Lehmann's and Ritz's bounds from two functions for a linear rotor in an axial field

A linear rotor has H = L² + V with V = −(1/4) cos θ − cos²θ, in units of its rotational constant. E₀ < E₁ < … are its levels among functions of θ alone. Enclose E₀ and E₁ with 2 × 2 matrices.

Bounds, including those on roots, are rounded outwards (lower ones down, upper ones up). Percentage gaps come from the rounded numbers as printed.

Here ∇²ψ = ψ″ + ψ′ cot θ, with weight sin θ. With c = cos θ ∈ [−1, 1], V = −c² − c/4.

Without V, level n is n(n + 1). Since
  V + 5/4 = −c² − c/4 + 5/4 = (1 − c)(c + 5/4) ≥ 0
min–max gives E₂ ≥ 6 − 5/4 = 19/4.

Put K = H − 19/4, and take χ₁ = 1 and χ₂ = c. Then Kχ₁ = −c² − c/4 − 19/4 and Kχ₂ = −c³ − c²/4 − 11c/4. Averaging over the normalized measure, ⟨cⁿ⁺²⟩/⟨cⁿ⟩ = (n + 1)/(n + 3) and odd moments vanish, so ⟨c²⟩ = 1/3, ⟨c⁴⟩ = 1/5 and ⟨c⁶⟩ = 1/7. Then
  A₁₁ = (χ₁, Kχ₁) = ⟨−c² − c/4 − 19/4⟩ = −1/3 − 19/4 = −61/12
  A₁₂ = (χ₁, Kχ₂) = ⟨−c³ − c²/4 − 11c/4⟩ = −1/12
  A₂₂ = (χ₂, Kχ₂) = ⟨−c⁴ − c³/4 − 11c²/4⟩ = −1/5 − 11/12 = −67/60
  B₁₁ = (Kχ₁, Kχ₁) = ⟨c⁴ + c³/2 + 153c²/16 + 19c/8 + 361/16⟩ = 1/5 + 51/16 + 361/16 = 519/20
  B₁₂ = (Kχ₁, Kχ₂) = ⟨c⁵ + c⁴/2 + 121c³/16 + 15c²/8 + 209c/16⟩ = 1/10 + 5/8 = 29/40
  B₂₂ = (Kχ₂, Kχ₂) = ⟨c⁶ + c⁵/2 + 89c⁴/16 + 11c³/8 + 121c²/16⟩ = 1/7 + 89/80 + 121/48 = 793/210
and the overlaps are S = [[1, 0], [0, 1/3]]. A is negative definite, with determinant 2041/360.

Write E = 19/4 − s. Ritz's det(A + sS) = 0 is 120s² − 1012s + 2041 = 0, with roots of at least 5.0952 and 3.338. Lehmann's det(B + sA) = 0 is 571480s² − 4843672s + 9824625 = 0, with roots of at most 5.114 and 3.3617. The latter is Ritz's method for 1/K on the vectors Kχ, and gives lower bounds on E₀ and E₁, since K has no third negative level.

So −0.3640 ≤ E₀ ≤ −0.3452 and 1.3883 ≤ E₁ ≤ 1.4120, gaps of 1.1% and 1.3% of the numerical spacing. The uncertified numerical values are −0.36159 and 1.40239.